Testing second-order perturbation theory for a quadratic-plus-sextic potential on the line

(a) A particle on the line has H = −d²/dx² + V with V = x⁶/8 + x² (ħ²/2m = 1). E₀ is its lowest energy. Let C be the energy through second order in P = x⁶/8. First order is too high and the second-order term is negative, which suggests E₀ ≥ C. Prove or refute this.
(b) E₀ is its lowest energy among odd states. The rest is as in (a).

Bounds are rounded outwards (lower ones down, upper ones up), and in the proof C is rounded towards E₀. Gaps and percentages come from the rounded numbers as printed.

(a) The ground state has no node, so work among even states. By symmetry all formulas are written for x > 0.

Without P the state is φ = e^(−x²/2), at energy 1. Averaging over the normalized φ², ⟨xⁿ⁺²⟩/⟨xⁿ⟩ = (n + 1)/2, so ⟨x²⟩ = 1/2, ⟨x⁴⟩ = 3/4, ⟨x⁶⟩ = 15/8, ⟨x⁸⟩ = 105/16, ⟨x¹⁰⟩ = 945/32 and ⟨x¹²⟩ = 10395/64. Then the first order is ⟨x⁶/8⟩ = 15/64. The correction gφ solves −g″ + 2xg′ = 15/64 − x⁶/8, and matching powers gives g = −x⁶/96 − 5x⁴/128 − 15x²/128. The second order is
  ⟨g(P − 15/64)⟩ = ⟨−x¹²/768 − 5x¹⁰/1024 − 15x⁸/1024 + 5x⁶/2048 + 75x⁴/8192 + 225x²/8192⟩ = −3465/16384 − 4725/32768 − 1575/16384 + 75/16384 + 225/32768 + 225/16384 = −3495/8192
so C = 1 + 15/64 − 3495/8192 = 6617/8192 < 0.8078.

For real W(x), integrating ‖ψ′ + Wψ‖² by parts gives H = A†A + U, with A = d/dx + W and U = V + W′ − W² (W(0) = 0 leaves no boundary term). As A†A ≥ 0, E₀ ≥ inf U, and a number lies under U if the difference can be written with no negative term. With W = ax, U = x⁶/8 + (1 − a²)x² + a, and inf U is largest near a = 1.04. For W = x,
  W′ = 1 and W² = x²
  U = x⁶/8 + 1
  U − 1 = x⁶/8 ≥ 0
so E₀ ≥ 1. That exceeds C, so the claim is true here.

Upper bound. The mean energy of any trial state is at least E₀. The state ψ = e^(−ax²/2) has ⟨xⁿ⁺²⟩/⟨xⁿ⟩ = (n + 1)/(2a), and kinetic energy a/2. So ⟨H⟩ = a/2 + 15/(64a³) + 1/(2a), which has a minimum near a = 1.34, and a = 4/3 gives E₀ ≤ 2/3 + 405/4096 + 3/8 = 14015/12288 < 1.1406.

A more flexible state does better. Take ψ = (1 + 3x²/8)φ with φ = e^(−15x²/16), so that ψ′/φ = −45x³/64 − 9x/8. Averaging over the normalized φ², ⟨xⁿ⁺²⟩/⟨xⁿ⟩ = 4(n + 1)/15, so ⟨x²⟩ = 4/15, ⟨x⁴⟩ = 16/75, ⟨x⁶⟩ = 64/225, ⟨x⁸⟩ = 1792/3375 and ⟨x¹⁰⟩ = 7168/5625. Then
  norm = ⟨9x⁴/64 + 3x²/4 + 1⟩ = 3/100 + 1/5 + 1 = 123/100
  kinetic = ⟨2025x⁶/4096 + 405x⁴/256 + 81x²/64⟩ = 9/64 + 27/80 + 27/80 = 261/320
  potential = ⟨9x¹⁰/512 + 3x⁸/32 + 17x⁶/64 + 3x⁴/4 + x²⟩ = 14/625 + 56/1125 + 17/225 + 4/25 + 4/15 = 359/625
and E₀ ≤ (261/320 + 359/625)/(123/100) = 55601/49200 < 1.1302.

So 1.0000 ≤ E₀ ≤ 1.1302, a gap of 12% of the zero-point energy. Numerically (uncertified) E₀ ≈ 1.12740. On the same scale the lower bound misses it by 11%, and the upper bounds 1.1406 and 1.1302 by 1.2% and 0.25%. C ≈ 0.80774 lies below the numerical E₀ by 28% of that scale.

(b) Writing ψ = xf(|x|) makes f a radial function in 3 dimensions, with ∇²f = f″ + 2f′/x and weight x². Below, x stands for |x|.

Without P the state is φ = e^(−x²/2), at energy 3. Averaging over the normalized φ², ⟨xⁿ⁺²⟩/⟨xⁿ⟩ = (n + 3)/2, so ⟨x²⟩ = 3/2, ⟨x⁴⟩ = 15/4, ⟨x⁶⟩ = 105/8, ⟨x⁸⟩ = 945/16, ⟨x¹⁰⟩ = 10395/32 and ⟨x¹²⟩ = 135135/64. Then the first order is ⟨x⁶/8⟩ = 105/64. The correction gφ solves −∇²g + 2xg′ = 105/64 − x⁶/8, and matching powers gives g = −x⁶/96 − 7x⁴/128 − 35x²/128. The second order is
  ⟨g(P − 105/64)⟩ = ⟨−x¹²/768 − 7x¹⁰/1024 − 35x⁸/1024 + 35x⁶/2048 + 735x⁴/8192 + 3675x²/8192⟩ = −45045/16384 − 72765/32768 − 33075/16384 + 3675/16384 + 11025/32768 + 11025/16384 = −47145/8192
so C = 3 + 105/64 − 47145/8192 = −9129/8192 < −1.114.

For real W(x), integrating ‖f′ + Wf‖² by parts gives H = A†A + U, with A = d/dx + W and U = V + div W − W², where div W = W′ + 2W/x (it is enough to treat f that vanish near x = 0). With W = ax, U = x⁶/8 + (1 − a²)x² + 3a, and inf U is largest near a = 1.24. For W = 4x/3,
  div W = 4 and W² = 16x²/9
  U = x⁶/8 − 7x²/9 + 4
  U − 13/4 = x⁶/8 − 7x²/9 + 3/4 = (1/8)x²(x² − 4/3)² + (1/3)(x² − 3/2)² ≥ 0
so E₀ ≥ 13/4 = 3.25. That exceeds C, so the claim is true here.

Upper bound. The state f = e^(−ax²/2) has ⟨xⁿ⁺²⟩/⟨xⁿ⟩ = (n + 3)/(2a), and kinetic energy 3a/2. So ⟨H⟩ = 3a/2 + 105/(64a³) + 3/(2a), which has a minimum near a = 1.54, and a = 3/2 gives E₀ ≤ 9/4 + 35/72 + 1 = 269/72 < 3.737.

A more flexible state does better. Take f = (1 + 3x²/4)φ with φ = e^(−9x²/8), so that f′/φ = −27x³/16 − 3x/4. Averaging over the normalized φ², ⟨xⁿ⁺²⟩/⟨xⁿ⟩ = 2(n + 3)/9, so ⟨x²⟩ = 2/3, ⟨x⁴⟩ = 20/27, ⟨x⁶⟩ = 280/243, ⟨x⁸⟩ = 560/243 and ⟨x¹⁰⟩ = 12320/2187. Then
  norm = ⟨9x⁴/16 + 3x²/2 + 1⟩ = 5/12 + 1 + 1 = 29/12
  kinetic = ⟨729x⁶/256 + 81x⁴/32 + 9x²/16⟩ = 105/32 + 15/8 + 3/8 = 177/32
  potential = ⟨9x¹⁰/128 + 3x⁸/16 + 11x⁶/16 + 3x⁴/2 + x²⟩ = 385/972 + 35/81 + 385/486 + 10/9 + 2/3 = 367/108
and E₀ ≤ (177/32 + 367/108)/(29/12) = 7715/2088 < 3.695.

So 3.250 ≤ E₀ ≤ 3.695, a gap of 12% of the height above the bottom of the well. Numerically (uncertified) E₀ ≈ 3.6840. On the same scale the lower bound misses it by 12%, and the upper bounds 3.737 and 3.695 by 1.4% and 0.30%. C ≈ −1.1144 lies below the numerical E₀ by 130% of that scale.